Stretching zero-point energy of the cyanomethyl radical

Consider the 4 bonds of the cyanomethyl radical (SMILES [CH2]C#N), leaving out all other motion: 1 is C–C (1.386 Å, a = 1.92 Å⁻¹); 2 is C–N (1.174 Å, a = 2.36 Å⁻¹); 3 and 4 are C–H (1.092 Å, a = 1.91 Å⁻¹). With Δrᵢ a bond's extension and aᵢ its Morse parameter, let xᵢ = aᵢΔrᵢ ∈ ℝ, pᵢ = −i∂/∂xᵢ and yᵢ = 1 − exp(−xᵢ). Wilson's kinetic matrix and B3LYP/def2-SVP force constants, rounded and without couplings under 0.4%, give symmetric matrices g and f. In cm⁻¹, H = p·gp + y·fy, with

p·gp = 10.4p₁² + 14.5p₂² + 66.1(p₃² + p₄²) − 13p₁p₂ − 5.2(p₁p₃ + p₁p₄) − 5.1p₃p₄,
y·fy = 45300y₁² + 77500y₂² + 39300(y₃² + y₄²) + 16000y₁y₂ + 1100(y₁y₃ + y₁y₄) − 500(y₂y₃ + y₂y₄).

Bound its lowest eigenvalue E. All claims are about this model, not about experiment.

Bounds, including any figure marked "at least", are rounded outwards (lower ones down, upper ones up); within lower bounds, ε and d·η/2 are rounded up, and the bonds' energies down, while the full N is shrunk slightly. The percentages below come from the printed numbers.

Uncoupled, each bond would be a Morse oscillator with energy √(gᵢᵢfᵢᵢ) − gᵢᵢ/4, in all 683.782 + 1056.446 + 2·1595.222 = 4930.672. Since |2gᵢⱼpᵢpⱼ| ≤ ε(gᵢᵢpᵢ² + gⱼⱼpⱼ²) for ε = |gᵢⱼ|/√(gᵢᵢgⱼⱼ), and likewise for f, paying for the cross terms leaves the shares (0.27, 0.47, 0.861, 0.861) of the gᵢᵢ and (0.836, 0.854, 0.981, 0.981) of the fᵢᵢ. So E ≥ 325.39 + 669.89 + 2·1467.03 = 3929.34, and with one quantum in bond 1 the next level is at least 4575.93.

Completing a square with any vector field F(x) gives p·gp ≥ div F − F·g⁻¹F. Take F = N(y − η) for a matrix N with diagonal d, so that div F = Σdᵢ(1 − yᵢ), and put η = f⁻¹d/2. What remains is a quadratic form, and

E ≥ tr N − d·η/2 whenever f − Nᵀg⁻¹N ⪰ 0.

For N = diag(386.9, 761, 1503.7, 1503.7) that matrix has the pivots 24700, 17400, 3180, 0.231, and E ≥ 4155.3 − 31.13. The choice N = √(gf) makes the matrix vanish. Its trace is half the sum of the harmonic frequencies 1113.2, 2164.0, 3163.6, 3285.1, which before their rounding is at least 4862.95. It has d = (620.47, 1021.61, 1610.44, 1610.44) and η = (0.00526, 0.00618, 0.0205, 0.0205), whose unrounded values give d·η/2 ≤ 37.73. A rounded version that passes the test exactly is N = [620.47, −256.27, −43.67, −43.67; −108.89, 1021.6, −4.6, −4.6; −38.56, −17.91, 1610.42, −32.11; −38.56, −17.91, −32.11, 1610.42], which gives 4825.18.

From above, take the product of exp(−bᵢ(1 − mᵢ)xᵢ + bᵢyᵢ), with b = (66, 73.11, 24.38, 24.38) and means ⟨y⟩ = m = (0.00596, 0.00636, 0.0205, 0.0205). Its energy is 2446.31 (kinetic) + 2446.72 (variances) + 38.52 (m·fm). Ritz's method multiplies it by polynomials in y. Each distance below is to the best opposite bound, 4825.22 or 4825.55, relative to the anharmonic correction 37.73.

method | bound | distance | time
N diagonal | ≥ 4124.17 | 1860% | 20 ms
N on bonds that meet (12 entries) | ≥ 4819.2 | 17% | 30 ms
N full (16 entries) | ≥ 4825.22 | 0.87% | 7 ms
degree 0 (1 function) | ≤ 4931.6 | 282% | 20 ms
degree 2 (15 functions) | ≤ 4833.0 | 21% | 30 ms
degree 4 (70 functions) | ≤ 4826.15 | 2.5% | 30 ms
degree 6 (210 functions) | ≤ 4825.60 | 1.0% | 40 ms
degree 8 (495 functions) | ≤ 4825.55 | 0.87% | 40 ms

Temple's inequality cannot start, since 4575.93 is 250 below the trial energy. So 4825.22 ≤ E ≤ 4825.55 for the cyanomethyl radical, and the uncoupled value is too high by at least 100.

Forcing some entries of N to zero, and maximizing its trace again, shows what the 4 kinds of pair with the largest |NᵢⱼNⱼᵢ| are worth; the loss is the fall in the lower bound. Couplings are relative to the geometric mean of the diagonal, and the correlation of the y's is the Ritz state's.

pairs | bonds | in g | in f | correlation | loss
(1,2) | C–C, C–N | −0.529 | 0.135 | −0.340 | 360
(1,3) (1,4) | C–C, C–H | −0.099 | 0.013 | −0.055 | 85
(3,4) | C–H, C–H | −0.039 | 0 | −0.019 | 62
(2,3) (2,4) | C–N, C–H | 0 | −0.005 | 0.002 | 5.9

For other masses, recalculate the full N, and the Ritz value at degree 8 with b and m adapted to the new g. A deuteron on bond 3 makes g₃₃ = 35.61 and 4401.38 ≤ E ≤ 4401.73.

Gaps and ratios use the printed bounds unless stated. Intermediate decimals and uncertified values are each rounded from full precision. The final lower bound is that of the full N, kept to eight decimals. The rounded N that is printed proves less.